Casimir inequalities for the spin-2 Heisenberg J₁–J₂–J₃ chain

Each site n ∈ ℤ has a spin Sₙ of length 2 (ħ = 1), and

H = Σₙ [2 Sₙ·Sₙ₊₁ + Sₙ·Sₙ₊₂ + 4 Sₙ·Sₙ₊₃].

Bound the ground-state energy per site, e, in exact rationals by adding angular momenta.

Bounds are rounded outwards (lower ones down, upper ones up), but a fraction's decimal after ≈ is rounded to the nearest. The gap and percentages come from the printed bounds, and the one after “at most” is rounded up.

Averaged over n, let x = ⟨Sₙ·Sₙ₊₁⟩, y = ⟨Sₙ·Sₙ₊₂⟩ and z = ⟨Sₙ·Sₙ₊₃⟩, so that e = 2x + y + 4z. A block here is two groups of spins, with one coupling inside each and one between them. The pairs in a group of total length A add up to [A(A + 1) − Σs(s + 1)]/2, and groups of lengths A ≥ B have a scalar product in [−B(A + 1), AB]. A block's lowest level is a linear inequality on the means, and a linear program combines these.

Single bonds give x ≥ −6, y ≥ −6 and z ≥ −6, so e ≥ −12 − 6 − 24 = −42.

Blocks of three spins:
- With S₂ + S₄ of length 0, 1, 2, 3 or 4, 2 S₁·(S₂ + S₄) + S₂·S₄ is at least −6, −11, −15, −16 or −16, so 2x + y + 2z ≥ −16 (the last optimum had −30).
- S₄·(S₁ + S₇) ≥ −2×(4 + 1), so z ≥ −5 (was −6).
Then e = (2x + y + 2z) + 2z ≥ −16 − 10 = −26. An optimal point is x = −5, y = 4, z = −5.

Blocks of four spins:
- Of the 25 choices of length for S₁ + S₄ and S₂ + S₃, 6 (S₁ + S₄)·(S₂ + S₃) + 10 S₁·S₄ + 3 S₂·S₃ is least at (0, 0), (2, 3), (2, 4) and (3, 4), the first giving 0 − 60 − 18 = −78, so 15x + 12y + 10z ≥ −78.
- S₄·(S₁ + S₃ + S₇) ≥ −2×(6 + 1), so x + 2z ≥ −14 (was −15).
Then e = (1/12)(15x + 12y + 10z) + (3/4)(x + 2z) + (5/3)z ≥ −13/2 − 21/2 − 25/3 = −76/3 ≈ −25.3333. An optimal point is x = −4, y = 8/3, z = −5.

Blocks of five spins:
- With S₂ + S₃ + S₄ of length 0, 1, 2, 3, 4, 5 or 6, 3 (S₁ + S₅)·(S₂ + S₃ + S₄) + 5 (S₂·S₃ + S₂·S₄ + S₃·S₄) is at least −45, −55, −60, −60, −55, −42 or −24, so 16x + 11y + 6z ≥ −60 (was −194/3).
Then e = (1/11)(16x + 11y + 6z) + (6/11)(x + 2z) + (26/11)z ≥ −60/11 − 84/11 − 130/11 = −274/11 ≈ −24.9091. An optimal point is x = −4, y = 34/11, z = −5. Such blocks of six gain nothing in x, y and z alone.

Bring in the uncoupled p = ⟨Sₙ·Sₙ₊₄⟩ and q = ⟨Sₙ·Sₙ₊₆⟩, which must cancel in the end:
- With S₁ + S₃ + S₇ of length 0, 1, 2, 3, 4, 5 or 6, 3 S₄·(S₁ + S₃ + S₇) + S₁·S₃ + S₁·S₇ + S₃·S₇ is at least −9, −17, −24, −27, −29, −30 or −30, so 3x + y + 6z + p + q ≥ −30.
- With S₁ + S₃ of length 0, 1, 2, 3 or 4, −2 S₇·(S₁ + S₃) + S₁·S₃ is at least −6, −9, −11, −12 or −12, so y − 2p − 2q ≥ −12.
Then e = (2/3)(3x + y + 6z + p + q) + (1/3)(y − 2p − 2q) ≥ −20 − 4 = −24. An optimal point is x = −49/16, y = 17/8, z = −5, p = 49/16, q = 4.

All two-group blocks of up to six among seven consecutive spins, with 6 unknowns, stay at −24. The uncoupled p and q were picked with hindsight, by trying subsets of the means in this program's certificate.

From above, take products of blocks in which two groups at full length are coupled to their least total spin. The projection theorem gives the moments, and a bond between blocks has their product. Periods of 1, 2, 3, 4 and 6 sites were searched.
- Single spins, repeated every two sites: point S₁ up and S₂ down. Then x = −4, y = 4 and z = −4, so e ≤ −20.
- Pairs: nothing lower was found.
- Up to four spins: nothing lower was found.

Numerically, locally translation-invariant density matrices on 5 spins certify e ≥ −25.913 (0.8 s), and a matrix-product state of bond dimension 32 certifies e ≤ −22.511 (2 s). The gap between the rational bounds −24 and −20 is 4.00, about 18% of |e| ≈ 22.511. By the numerical bounds, the rational lower bound's own error is at most 38% of that gap.

The matrix-product state has x = −3.967, y = 3.663, z = −4.560, p = 3.624 and q = 3.610 (uncertified). Its excess over −24, which includes its own error, is the sum of each inequality's slack times its multiplier:

inequality | slack | multiplier | product
3x + y + 6z + p + q ≥ −30 | 1.636 | 2/3 | 1.091
y − 2p − 2q ≥ −12 | 1.195 | 1/3 | 0.398

These products, from the rounded means, add up to 1.489.

With coupling J on the z bonds, e = 2x + y + Jz. Keep to coupled pairs. Other blocks then matter too, and give 9x + 4y ≥ −35, 11x + 6y ≥ −45, 22x + 12y + 3z ≥ −78, 18x + 8y + z ≥ −66, 4x + y ≥ −16, 14x + 9y + 4z ≥ −50, x + z ≥ −9 and 2x + z ≥ −14.

J | optimal x, y, z | e ≥
0 to 1/5 | −3, −2, 4 | −8 + 4J
1/5 to 3/13 | −9/2, 2, −1 | −7 − J
3/13 to 4/11 | −87/19, 44/19, −32/19 | −130/19 − (32/19)J
4/11 to 12/11 | −5, 4, −4 | −6 − 4J
12/11 to 8 | −4, 34/11, −5 | −54/11 − 5J